Three electrons on a sphere around a monopole

Three electrons move on a continuous sphere of radius R = 8 bohr, pierced evenly by five flux quanta (all Landau levels, no Zeeman term). In units of R and ħ²/mR², and with kinetic momenta π, H = Σ½πᵢ² + ΣV over three pairs, with V = 8/r along the chord r. E is the lowest level with S = 1/2, L = 11/2.

Bounds are rounded outwards (lower ones down, upper ones up). Gaps come from the printed numbers.

Shells l = 5/2, 7/2, 9/2, 11/2, … have energies 1.25, 4.75, 9.25, 14.75, … This symmetry first occurs in the configuration (5/2)³, and has 1, 4, 5, 5, 2, 12, 6, … multiplets at kinetic energies 3.75, 7.25, 10.75, 11.75, 14.25, 15.25, 17.25, … So r ≤ 2 gives E ≥ 3.75 + 3 × 4 = 15.75.

In Legendre polynomials 1/r = ΣPₖ and r = 4/3 − (4/5)P₁ − (4/21)P₂ − (4/45)P₃ − (4/77)P₄ − … By exchange symmetry and angular momentum J, that state and the first of some other symmetries have these numbers of pairs.
pair | J | ⟨1/r⟩ = ⟨P₀⟩ + ⟨P₁⟩ + … | ⟨r⟩ | S = 1/2, L = 11/2 | S = 3/2, L = 9/2 | S = 1/2, L = 9/2 | S = 1/2, L = 13/2
(5/2)², antisymmetric | 2 | 1 − 23/49 + 1/28 + 29/588 − 1/84 + … = 325/539 | 1700/1001 | 0 | 9/14 | 33/28 | 0
(5/2)², antisymmetric | 4 | 1 + 5/49 − 5/28 − 95/1764 − 1/252 + … = 4199/4851 | 1292/1001 | 3/2 | 33/14 | 9/28 | 3/2
(5/2)², symmetric | 3 | 1 − 11/49 − 29/196 + 79/1764 + 19/1764 + … = 1105/1617 | 1.5366 | 13/18 | 0 | 5/12 | 0
(5/2)², symmetric | 5 | 1 + 25/49 + 25/196 + 25/1764 + 1/1764 + … = 4199/2541 | 0.89959 | 7/9 | 0 | 13/12 | 3/2
For S = 1/2, L = 11/2, first order is 3.75 + 8 × (1.2984 + 0.4935 + 1.2853), so E ≤ 28.368. Bazley's V ≥ Π(ΠV⁻¹Π)⁻¹Π, with Π projecting on this configuration, puts 1/⟨r⟩ for ⟨1/r⟩, giving 3.75 + 8 × (1.1622 + 0.4700 + 0.8646) ≈ 23.724, but the untouched levels start at 7.25, so only that much is proved.

Projecting V + c on all products under a kinetic cut leaves the others above cut − 3c. For example 1/(V + 6.9) ≈ 0.0745 − 0.0254P₁ − 0.0129P₂ − 0.00770P₃ − … Against Rayleigh–Ritz there, relative to the Coulomb shift 18.6:
cut | multiplets | c | lower | upper | gap | time
11.75 | 10 | 0 | 11.750 | 22.866 | 60% | 30 ms
17.25 | 29 | 0 | 17.250 | 22.413 | 28% | 60 ms
23.75 | 68 | 0.4 | 22.3867 | 22.3950 | 0.045% | 0.13 s
31.25 | 137 | 2.9 | 22.3885 | 22.3931 | 0.025% | 0.42 s
43.25 | 279 | 6.9 | 22.3893 | 22.3923 | 0.016% | 2.3 s
At the last cut c = 0 would give 22.3887. Altogether 22.3893 ≤ E ≤ 22.3923. In the trial state's main configurations, the projected (and trial) state has weight 0.496 (0.493) in (5/2)³, 0.440 (0.442) in (5/2)²(7/2), 0.032 (0.032) in (5/2)²(9/2), 0.023 (0.023) in (5/2)(7/2)² and 0.004 (0.005) in (7/2)³, and its pairs average P₁ ≈ −0.213 (−0.214), P₂ ≈ −0.146 (−0.146) and P₃ ≈ 0.037 (0.037).

The same method encloses those other symmetries' lowest levels.
symmetry | first in | first order | lowest level | against E
S = 3/2, L = 9/2 | (5/2)³ | 3.75 + 8 × (0.3876 + 2.0403) ≈ 23.173 | [21.1423, 21.1441] | 1.2452 to 1.2500 below
S = 1/2, L = 9/2 | (5/2)³ | 3.75 + 8 × (0.7106 + 0.2782 + 0.2847 + 1.7902) ≈ 28.260 | [22.1447, 22.1505] | 0.2388 to 0.2476 below
S = 1/2, L = 13/2 | (5/2)³ | 3.75 + 8 × (1.2984 + 2.4787) ≈ 33.967 | [23.8613, 23.8666] | 1.4690 to 1.4773 above